The order of the low levels of CH₃⁷⁺ (line with spacings R, 2R and R, R = 1 bohr)

Two electrons move in the continuum around fixed nuclei: H(1), C, H(2) and H(3) lie on a line in that order, with spacings R, 2R and R, where R = 1. In atomic units Ĥ = h₁ + h₂ + 1/r₁₂, with h = −∇²/2 − 1/r_H(1) − 6/r_C − 1/r_H(2) − 1/r_H(3). Energies omit the nuclear repulsion, 1/1 + 6/1 + 6/2 + 1/3 + 6/3 + 1/4 ≈ 12.583. The point group is C∞v, of whose rotations about the z axis only multiples of 45° are used to sort the states. Levels are numbered 1¹Σ⁺, 2¹Σ⁺, … in each sector. How much of their order can be proved?

Bounds are rounded outwards (lower ones down, upper ones up). Gaps come from the printed numbers.

The states of h below −2.42 are counted by the eigenvalues above 1 of its Birman–Schwinger kernel. Expanding that in 1540 Sturmians, with a bound on the rest, shows that eigenvalue number 19 is at most 0.962, so there are only 18: 8×σ + 4×π + δ. Gaussian orbitals |i⟩ approximate those, and 7×σ + 3×π + δ more allow for correlation. Bounds on their residuals prove h ≥ Σ eᵢ|i⟩⟨i| − 2.42(1 − P), where P projects on all 33. These are the main ones used below, with their radius about the centre of charge, their mean inverse distance from each kind of centre (which shows where they sit) and their e:

orbital | √⟨r²⟩ | ⟨1/r_H(1)⟩ | ⟨1/r_C⟩ | ⟨1/r_H(2)⟩ | ⟨1/r_H(3)⟩ | e
1σ | 0.532 | 1.00 | 6.00 | 0.50 | 0.33 | −19.840
2σ | 1.23 | 1.67 | 1.51 | 0.41 | 0.29 | −6.729
3σ | 0.937 | 0.65 | 1.50 | 0.66 | 0.40 | −6.173
1π | 0.990 | 0.87 | 1.55 | 0.48 | 0.33 | −6.165
4σ | 1.8 | 0.43 | 0.64 | 1.41 | 0.88 | −4.317
5σ | 1.8 | 1.10 | 0.86 | 0.46 | 0.36 | −3.640
2π | 1.6 | 0.64 | 0.73 | 0.58 | 0.40 | −3.554

Without repulsion a configuration has its bare energy, the sum of its e. A state with an electron outside P is only known to lie above −19.840 − 2.42 = −22.260, a ceiling on every bound from these orbitals. Bazley's projection restores part of the repulsion: by Cauchy–Schwarz, 1/r₁₂ is at least the operator that is (Q r₁₂ Q)⁻¹ on a set Q of configurations and 0 elsewhere, so that replacement lowers every level. Here Q holds all 1089 products, and the true Ĥ in the same space gives upper bounds (43 s). Each gap is relative to the level's distance below the one-electron ion at −19.834.

level | leading configuration (uncertified) | its bare energy | lower | upper | gap
1¹Σ⁺ | (1σ)² 99% | −19.840 − 19.840 = −39.680 | −36.330 | −36.066 | 1.6%
1³Σ⁺ | 1σ 2σ 96% | −19.840 − 6.729 = −26.569 | −25.332 | −25.315 | 0.31%
2¹Σ⁺ | 1σ 2σ 96% | −19.840 − 6.729 = −26.569 | −25.191 | −25.144 | 0.89%
2³Σ⁺ | 1σ 3σ 95% | −19.840 − 6.173 = −26.013 | −24.895 | −24.879 | 0.32%
3¹Σ⁺ | 1σ 3σ 93% | −19.840 − 6.173 = −26.013 | −24.757 | −24.712 | 0.92%
1³Π | 1σ 1π 98% | −19.840 − 6.165 = −26.005 | −24.694 | −24.674 | 0.41%
1¹Π | 1σ 1π 96% | −19.840 − 6.165 = −26.005 | −24.572 | −24.527 | 0.96%
3³Σ⁺ | 1σ 4σ 95% | −19.840 − 4.317 = −24.157 | −23.580 | −23.565 | 0.40%
4¹Σ⁺ | 1σ 4σ 92% | −19.840 − 4.317 = −24.157 | −23.551 | −23.527 | 0.65%
2³Π | 1σ 2π 96% | −19.840 − 3.554 = −23.394 | −22.728 | −22.688 | 1.4%
2¹Π | 1σ 2π 96% | −19.840 − 3.554 = −23.394 | −22.723 | −22.682 | 1.4%
4³Σ⁺ | 1σ 5σ 93% | −19.840 − 3.640 = −23.480 | −22.720 | −22.677 | 1.5%
5¹Σ⁺ | 1σ 5σ 88% | −19.840 − 3.640 = −23.480 | −22.705 | −22.657 | 1.7%

The same calculation puts every other level at −22.471 or above, so exactly 5·1 + 2·2 + 4·3 + 2·6 = 33 states lie lower, counting each level's spin and spatial degeneracy. The proved order is 1¹Σ⁺ < 1³Σ⁺ < 2¹Σ⁺ < 2³Σ⁺ < 3¹Σ⁺ < 1³Π < 1¹Π < 3³Σ⁺ < 4¹Σ⁺ < {2³Π, 2¹Π, 4³Σ⁺, 5¹Σ⁺}, with overlapping enclosures in braces.

Separate Temple–Lehmann bounds with correlated Gaussians, listed only where they beat Bazley's and at least halve the gap, narrow 1¹Σ⁺ to [−36.0754550, −36.0754376], 1³Σ⁺ to [−25.31832, −25.31658], 2¹Σ⁺ to [−25.1532, −25.1477], 3¹Σ⁺ to [−24.7209, −24.7155] and 1³Π to [−24.67753, −24.67600].

Where one configuration makes up at least half of both a triplet and a singlet of the same symmetry, the best of these enclosures test Hund's rule. The means are those of the pure configuration in each spin:

configuration | levels | ⟨r₁₂⟩ | ⟨1/r₁₂⟩ | singlet − triplet | lower level
1σ 2σ | 1³Σ⁺, 2¹Σ⁺ | 0.910, 0.871 | 1.31, 1.53 | [0.16338, 0.17062] | triplet
1σ 3σ | 2³Σ⁺, 3¹Σ⁺ | 1.01, 0.993 | 1.18, 1.43 | [0.1581, 0.1795] | triplet
1σ 1π | 1³Π, 1¹Π | 0.868, 0.820 | 1.39, 1.61 | [0.10400, 0.15053] | triplet
1σ 4σ | 3³Σ⁺, 4¹Σ⁺ | 2.02, 2.02 | 0.598, 0.630 | [0.014, 0.053] | triplet
1σ 2π | 2³Π, 2¹Π | 1.61, 1.61 | 0.729, 0.736 | [−0.035, 0.046] | undecided
1σ 5σ | 4³Σ⁺, 5¹Σ⁺ | 1.54, 1.53 | 0.826, 0.872 | [−0.028, 0.063] | undecided